Is there a bond in the 7iφg state of Li₂⁵⁺?

An electron in ℝ³ has H = −½Δ − 3/r_A − 3/r_B in atomic units, with A and B fixed R apart. In ξ = (r_A+r_B)/R and η = (r_B−r_A)/R, the level that becomes 7i in the united atom, 7iφg, has axial angular momentum m = 3, no node in ξ and 3 nodes in η. With its energy E(R), does W = E + 9/R have a well, or dip under its limit at infinite R?

Bounds are rounded outwards (lower ones down, upper ones up), with distances after "good to" rounded up. The percentage and the limit on t come from the printed numbers, and are rounded down.

At large R, 7iφg becomes the antisymmetric pair of n = 5 parabolic states with n₁ = 0, n₂ = 1, at −9/50. There W ≈ −9/50 + 6/R − 15/(2R²) + 75/R³ (uncertified), which repels at long range through the charges 3 and 2 of the fragments.

With E = −2p²/R², 2r_Ar_B(H−E) is the sum of X = −∂(ξ²−1)∂ + 9/(ξ²−1) + p²(ξ²−1) − 6Rξ on ξ > 1 and Y = −∂(1−η²)∂ + 9/(1−η²) + p²(1−η²) on |η| < 1. X's lowest eigenvalue α and Y's fourth β grow with p and cancel at the level, so 7iφg lies above a trial energy exactly when α + β > 0 there. On Laguerre and Legendre series, X and Y are diagonal plus a sum of squares. Dropping the squares beyond a cut gives exact floors under α and β, and zeroing the coefficients beyond it gives ceilings. At R = 150, cuts at N Laguerre and L Legendre terms of the right parity give:
N | L | W ≥ | W ≤ | above −9/50?
2 | 9 | −0.1905 | −0.1264 | undecided
2 | 10 | −0.1825 | −0.1337 | undecided
2 | 11 | −0.1647 | −0.1377 | yes
2 | 12 | −0.1463 | −0.1395 | yes
2 | 13 | −0.1415 | −0.1401 | yes
2 | 14 | −0.1406 | −0.1402 | yes

By the virial theorem the product RE falls as R grows, with slope −⟨−½Δ⟩. So a floor under E at R keeps W ≥ −9/50 inwards as far as (RE + 9)/(−9/50). From R = 150:
E(150) ≥ −0.201, so RW ≥ 150×(−0.201) + 9 = −21.15, good to 118.
E(118) ≥ −0.206, so RW ≥ 118×(−0.206) + 9 = −15.308, good to 86.
E(86) ≥ −0.216, so RW ≥ 86×(−0.216) + 9 = −9.576, good to 54.
E(54) ≥ −0.238, so RW ≥ 54×(−0.238) + 9 = −3.852, good to 22.
E(22) ≥ −0.323, so RW ≥ 22×(−0.323) + 9 = 1.894, which isn't negative.
These 5 steps (20 ms) prove W ≥ −9/50 for all R ≤ 150. They exclude neither a well above −9/50 nor one beyond 150. The 6/R alone would allow steps of 6/(9/50) ≈ 33.3; the first is 32, and the shortest but the last 32.

At R = 150, E ≤ −0.20031 lies at least 0.0203 under −9/50, which is at least 33.8% of the repulsion 9/150. Multiplying both charges by t and dividing R by t multiplies E by t² and the repulsion by t³, so 7iφg would dip under its limit for t < 0.338.